Closed-form bounds for a C₁₃H₁₁ radical with two hexagons in the Hubbard model

The molecule is C₁₃H₁₁, with the SMILES [CH2]C1=CC(=C)C=C2C=CC(=C)C=C12. Its 13 carbons, numbered in that order, have one π orbital each, and the 14 bonds are 1–2–3–4–5, 6–7–8–9–10–11, 12–13, 2–13, 4–6, 7–13 and 10–12. The Hamiltonian is H = −t Σ hᵢⱼ + U Σ nᵢ↑nᵢ↓, where hᵢⱼ = Σσ (c†ᵢσ cⱼσ + h.c.) hops along a bond. Here t = 1 and U = 3, so energies are in units of t.

We bracket E₀, the lowest energy of this finite lattice model with 13 π electrons, from the bond graph and its spectrum. Working figures are rounded, while bounds come from interval arithmetic.

Bounds are rounded outwards (lower ones down, upper ones up), and working figures to the nearest. Gaps and percentages come from the printed bounds, and a percentage after “at least” is rounded down.

The graph is bipartite, with the seven atoms 1, 3, 5, 6, 8, 10 and 13 on one sublattice and six on the other, so by Lieb's theorem the ground state has spin 1/2. Its adjacency matrix A has one zero eigenvalue, and the others are ±x, where y = x² solves y⁶ − 14y⁵ + 71y⁴ − 163y³ + 169y² − 64y + 3 = 0. So x = 2.3998, 1.8723, 1.5009, 1.3124, 0.8402 and 0.2329. Dropping the repulsion gives E₀ ≥ −2Σx ≥ −16.318.

At half filling the repulsion equals 1.5Σ(nᵢ − 1)². Give each atom all of its repulsion and half of each hop. Its d neighbours act as one orbital with hopping √d/2, so that star's lowest energy is 0.75 − √(0.5625 + d). With three of degree 1, five of degree 2 and five of degree 3, E₀ ≥ −3×0.5000 − 5×0.8508 − 5×1.1375 = −11.4415.

Langer and Mattis's bound splits H − 9.75 by spin, into two copies of Tσ + 0.75Σsᵢ(nᵢσ − ½), where Tσ is one spin's hopping and sᵢ = 2nᵢ,−σ − 1 = ±1 is conserved. With s the diagonal matrix of those signs, each is at least −½tr√(A² + 0.5625 − 0.75(As + sA)). Changing sign on one sublattice reverses only the last term, so by concavity it can be dropped:
E₀ ≥ 9.75 − tr√(A² + 0.5625) ≈ 9.75 − 2(2.5143 + 2.0169 + 1.6779 + 1.5116 + 1.1262 + 0.7853) − 0.75 = −10.2644, and the certified bound is E₀ ≥ −10.265.

For upper bounds, let the two spins fill the negative levels of −A with opposite staggered potentials ±Δ. At Δ = 1, with ω = √(x² + Δ²), each eigenvalue ±x contributes −x²/ω to the hopping energy and Δ/ω to the total staggered moment.

x | eigenvalues | ω | x²/ω | Δ/ω
2.3998 | 2 | 2.600 | 2.215 | 0.385
1.8723 | 2 | 2.123 | 1.651 | 0.471
1.5009 | 2 | 1.804 | 1.249 | 0.554
1.3124 | 2 | 1.650 | 1.044 | 0.606
0.8402 | 2 | 1.306 | 0.541 | 0.766
0.2329 | 2 | 1.027 | 0.053 | 0.974
0.0000 | 1 | 1.000 | 0.000 | 1.000

The hopping energy is −13.506, and the moment per atom is m = 0.6548. Each atom's double occupancy is (1 − mᵢ²)/4, and uneven moments only lower the total, so this spin-density wave's repulsion is at most 9.75(1 − m²) ≈ 5.570, and E₀ ≤ −7.935. A self-consistent unrestricted determinant reaches −8.067, with |n↑ − n↓| = 0.82 (5, 11), 0.81 (1), 0.65 (3, 6), 0.63 (12), 0.61 (9), 0.60 (8), 0.50 (2, 13) and 0.48 (4, 7, 10) on the atoms in brackets.

A product of singlets puts the six-electron ground state on the hexagon {2, 3, 4, 6, 7, 13} (at most −4.4333) and the two-electron one on 8–9 and 10–12 (1.5 − √6.25 = −1.0000 each), and leaves one electron on each of atoms 1, 5 and 11. The other six bonds average to zero, so E₀ ≤ −6.433.

With the unrestricted determinant, −10.265 ≤ E₀ ≤ −8.067, a gap of 27% of that state's binding energy from separate atoms. A matrix-product state of bond dimension 200 reaches −9.136, so at least 48% of that gap is on the upper side. Redoing the closed-form constructions at other U gives:

U | E₀ ≥ | ≤ spin-density wave | ≤ product of singlets | gap to the best of these
0.5 | −14.936 | −14.703 | −10.806 | 1.6%
1 | −13.756 | −13.114 | −9.724 | 4.9%
2 | −11.811 | −10.194 | −7.881 | 16%
4 | −9.018 | −6.353 | −5.325 | 42%
8 | −5.879 | −3.410 | −2.992 | 72%
16 | −3.315 | −1.738 | −1.552 | 91%